A particle in a wavy disc with the harmonics 2, 3 and 6

A hard wall follows (1.5ρ cos t, ρ sin t), with ρ = 1 + 0.1 cos 2t + 0.1 cos 3t − 0.05 cos 6t. Bound the lowest eigenvalue λ of the continuum −∇² inside.

Bounds, including those on the sums u and v, are rounded outwards (lower ones down, upper ones up). Percentages come from the printed bounds.

The area is 1.516875π, so Faber–Krahn gives λ ≥ 3.812. In polar coordinates, these two sums solve −∇²ψ = k²ψ exactly, for k = 2.09 and 2.22:

u = J₀(2.09r) − 0.16 J₁(2.09r) cos θ + 0.79 J₂(2.09r) cos 2θ + 0.5 J₃(2.09r) cos 3θ + 1.1 J₄(2.09r) cos 4θ − 0.19 J₅(2.09r) cos 5θ − 12 J₆(2.09r) cos 6θ
v = J₀(2.22r) − 0.36 J₁(2.22r) cos θ + 0.64 J₂(2.22r) cos 2θ + 0.3 J₃(2.22r) cos 3θ + 0.75 J₄(2.22r) cos 4θ − 0.09 J₅(2.22r) cos 5θ − 8 J₆(2.22r) cos 6θ

Along the part of the wall that symmetry doesn't repeat, with each term rounded to four decimals and left out if that gives zero:

t | r, θ | u on the wall | v on the wall
0° | 1.725, 0.0° | −0.3923 − 0.0149 + 0.3508 + 0.1997 + 0.2427 − 0.0171 − 0.3543 = 0.0146 | −0.4028 − 0.0003 + 0.2581 + 0.1261 + 0.1915 − 0.0102 − 0.3183 = −0.1559
15° | 1.703, 10.1° | −0.3876 − 0.0177 + 0.3340 + 0.1700 + 0.1787 − 0.0104 − 0.1624 = 0.1046 | −0.4022 − 0.0072 + 0.2480 + 0.1078 + 0.1413 − 0.0062 − 0.1461 = −0.0646
30° | 1.531, 21.1° | −0.3202 − 0.0390 + 0.2834 + 0.0775 + 0.0177 + 0.0028 + 0.1139 = 0.1361 | −0.3641 − 0.0603 + 0.2231 + 0.0506 + 0.0143 + 0.0017 + 0.1038 = −0.0309
45° | 1.185, 33.7° | −0.0363 − 0.0670 + 0.1345 − 0.0204 − 0.0553 + 0.0035 + 0.0445 = 0.0035 | −0.1107 − 0.1385 + 0.1138 − 0.0139 − 0.0461 + 0.0022 + 0.0414 = −0.1518
60° | 0.917, 49.1° | 0.2728 − 0.0608 − 0.0376 − 0.0487 − 0.0307 + 0.0005 − 0.0047 = 0.0908 | 0.2039 − 0.1353 − 0.0330 − 0.0340 − 0.0260 + 0.0003 − 0.0044 = −0.0285
75° | 0.877, 68.1° | 0.3205 − 0.0347 − 0.1792 − 0.0472 + 0.0011 − 0.0008 − 0.0058 = 0.0539 | 0.2542 − 0.0778 − 0.1575 − 0.0330 + 0.0010 − 0.0005 − 0.0055 = −0.0191
90° | 0.950, 90.0° | 0.2323 − 0.2762 + 0.0364 + 0.0138 = 0.0063 | 0.1615 − 0.2410 + 0.0308 + 0.0130 = −0.0357
105° | 1.024, 111.9° | 0.1433 + 0.0336 − 0.2185 + 0.0694 + 0.0020 + 0.0017 − 0.0141 = 0.0174 | 0.0694 + 0.0731 − 0.1891 + 0.0480 + 0.0017 + 0.0011 − 0.0132 = −0.0090
120° | 1.146, 130.9° | 0.0054 + 0.0546 − 0.0485 + 0.0829 − 0.0673 − 0.0013 − 0.0166 = 0.0092 | −0.0697 + 0.1146 − 0.0413 + 0.0567 − 0.0562 − 0.0008 − 0.0155 = −0.0122
135° | 1.365, 146.3° | −0.2061 + 0.0522 + 0.1461 + 0.0271 − 0.0876 − 0.0065 + 0.0967 = 0.0219 | −0.2701 + 0.0982 + 0.1197 + 0.0181 − 0.0719 − 0.0040 + 0.0890 = −0.0210
150° | 1.531, 158.9° | −0.3202 + 0.0390 + 0.2834 − 0.0775 + 0.0177 − 0.0028 + 0.1139 = 0.0535 | −0.3641 + 0.0603 + 0.2231 − 0.0506 + 0.0143 − 0.0017 + 0.1038 = −0.0149
165° | 1.495, 169.9° | −0.2995 + 0.0459 + 0.3600 − 0.1426 + 0.1247 + 0.0061 − 0.0829 = 0.0117 | −0.3485 + 0.0754 + 0.2862 − 0.0936 + 0.1010 + 0.0037 − 0.0757 = −0.0515
180° | 1.425, 180.0° | −0.2526 + 0.0555 + 0.3837 − 0.1526 + 0.1421 + 0.0079 − 0.1315 = 0.0525 | −0.3104 + 0.0993 + 0.3103 − 0.1011 + 0.1159 + 0.0048 − 0.1207 = −0.0019

A fine grid with a bound on the second derivative proves u ≥ 0.0032 and v ≤ −0.0017 on the whole wall. As v(0) = 1, a nodal domain of v lies inside, so λ ≤ 2.22² = 4.9284. If u were negative somewhere inside, that nodal domain would have the level 2.09², and so by Faber–Krahn an area of at least 1.323π. For r ≤ 0.45, |Jₘ(x)| ≤ (x/2)ᵐ/m! gives u ≥ J₀(0.9405) − 0.174 > 0. The remaining area 1.314375π is too small. So u is positive, and by Barta λ ≥ 2.09² = 4.3681. Linear programs for the coefficients, which must leave a margin for the gaps in the grid, give:

highest order | lower | upper | gap/upper | time
0 | 1.94 | 7.66 | 75% | 0.1 s
1 | 2.16 | 6.42 | 66% | 0.2 s
2 | 3.88 | 5.31 | 27% | 0.3 s
4 | 4.09 | 5.18 | 21% | 0.4 s
7 | 4.40 | 4.90 | 10% | 0.6 s
11 | 4.53 | 4.76 | 4.8% | 0.9 s
17 | 4.57 | 4.71 | 3.0% | 1.3 s

The best lower bound, 4.57, beats Faber–Krahn by 20%.